A particle on a graph of eight sites and nine bonds with four leads

A particle hops with amplitude −1 along the bonds 1–2, 2–3, 2–4, 2–5, 3–6, 4–7, 5–6, 5–7, 7–8, and along semi-infinite chains: two at site 3, one at site 4 and one at site 5. The graph's sites have energies ε, and the chains' sites 0. Is the bottom of the spectrum, E₀, a bound state below the band edge −2?
  (a) ε = (0, 0, 0, 0, 0, 0, 0, 0)
  (b) ε = (0, 1, 0, 1, 0, 1, 1, 0)
  (c) ε = (0, 0, 0, 0, 0, −1, 0, −1)
  (d) ε = (−1, 1, 1, 0, −1, 0, 0, −1)

Bounds are rounded outwards (lower ones down, upper ones up). Percentages come from the rounded numbers as printed.

(a) No hopping is positive, so for any positive ψ, H minus the ratios Hψ/ψ is a sum of squares. The least ratio is therefore a lower bound, even if ψ is not normalizable. Let ψ change by a factor x with each step out along a chain, where the ratio is then −x − 1/x. With x = 5/12 and ψ = (10, 27, 22, 19, 26, 17, 19, 7), Hψ on the graph is
  −27, −10 − 22 − 19 − 26 = −77, −27 − 17 − 55/3 = −187/3, −27 − 19 − 95/12 = −647/12, −27 − 17 − 19 − 65/6 = −443/6, −22 − 26 = −48, −19 − 26 − 7 = −52, −19
The least ratio is −77/27 there and −169/60 outside, so E₀ ≥ −77/27 ≥ −2.8519.

For an upper bound, take x = 2/5 and ψ = (3, 8, 7, 6, 8, 5, 6, 2). A chain at site i has the amplitudes ψᵢx, ψᵢx², …, which add ψᵢ²x²/(1 − x²) to the squared norm and −2ψᵢ²x/(1 − x²) to the energy. Over the chains Σψᵢ² = 198, so ⟨H⟩ = [−2(24 + 56 + 48 + 64 + 35 + 36 + 40 + 48 + 12) − 198·(20/21)]/[287 + 198·(4/21)] = −6402/2273 ≤ −2.8165. As that is below −2, the particle binds.

Hence −2.8519 ≤ E₀ ≤ −2.8165, a gap of 4.3% of the trial state's binding energy (2.8165 − 2 = 0.8165). Numerically (uncertified) E₀ ≈ −2.8212, so the lower bound has 87% of the slack.

(b) With x = 6/11 and ψ = (9, 22, 28, 12, 27, 16, 13, 6), Hψ is
  −22, 22 − 9 − 28 − 12 − 27 = −54, −22 − 16 − 336/11 = −754/11, 12 − 22 − 13 − 72/11 = −325/11, −22 − 16 − 13 − 162/11 = −723/11, 16 − 28 − 27 = −39, 13 − 12 − 27 − 6 = −32, −13
The least ratio is −325/132 there and −157/66 outside, so E₀ ≥ −325/132 ≥ −2.4622.

For an upper bound, take x = 1/2 and ψ = (3, 7, 9, 4, 9, 5, 4, 2). Over the chains Σψᵢ² = 259, so ⟨H⟩ = [−2(21 + 63 + 28 + 63 + 45 + 16 + 45 + 36 + 8) + 49 + 16 + 25 + 16 − 259·(4/3)]/[281 + 259·(1/3)] = −46/19 ≤ −2.4210. As that is below −2, the particle binds.

Hence −2.4622 ≤ E₀ ≤ −2.4210, a gap of 9.8% of the trial state's binding energy (2.421 − 2 = 0.421). Numerically E₀ ≈ −2.4255, so the lower bound has 89% of the slack.

(c) With x = 2/5 and ψ = (5, 15, 14, 10, 16, 15, 11, 6), Hψ is
  −15, −5 − 14 − 10 − 16 = −45, −15 − 15 − 56/5 = −206/5, −15 − 11 − 4 = −30, −15 − 15 − 11 − 32/5 = −237/5, −15 − 14 − 16 = −45, −10 − 16 − 6 = −32, −6 − 11 = −17
The least ratio is −3 there and −29/10 outside, so E₀ ≥ −3.

For an upper bound, take x = 2/5 and ψ = (3, 9, 8, 6, 9, 9, 6, 3). Over the chains Σψᵢ² = 245, so ⟨H⟩ = [−2(27 + 72 + 54 + 81 + 72 + 36 + 81 + 54 + 18) − 81 − 9 − 245·(20/21)]/[397 + 245·(4/21)] = −3940/1331 ≤ −2.9601. As that is below −2, the particle binds.

Hence −3 ≤ E₀ ≤ −2.9601, a gap of 4.2% of the trial state's binding energy (2.9601 − 2 = 0.9601). Numerically E₀ ≈ −2.9618, so the lower bound has 96% of the slack.

(d) With x = 2/5 and ψ = (8, 15, 9, 13, 29, 13, 18, 10), Hψ is
  −8 − 15 = −23, 15 − 8 − 9 − 13 − 29 = −44, 9 − 15 − 13 − 36/5 = −131/5, −15 − 18 − 26/5 = −191/5, −29 − 15 − 13 − 18 − 58/5 = −433/5, −9 − 29 = −38, −13 − 29 − 10 = −52, −10 − 18 = −28
The least ratio is −433/145 there and −29/10 outside, so E₀ ≥ −433/145 ≥ −2.9863.

For an upper bound, take x = 2/5 and ψ = (2, 4, 2, 3, 7, 3, 4, 2). Over the chains Σψᵢ² = 66, so ⟨H⟩ = [−2(8 + 8 + 12 + 28 + 6 + 12 + 21 + 28 + 8) − 4 + 16 + 4 − 49 − 4 − 66·(20/21)]/[111 + 66·(4/21)] = −2533/865 ≤ −2.9283. As that is below −2, the particle binds.

Hence −2.9863 ≤ E₀ ≤ −2.9283, a gap of 6.2% of the trial state's binding energy (2.9283 − 2 = 0.9283). Numerically E₀ ≈ −2.9359, so the lower bound has 87% of the slack.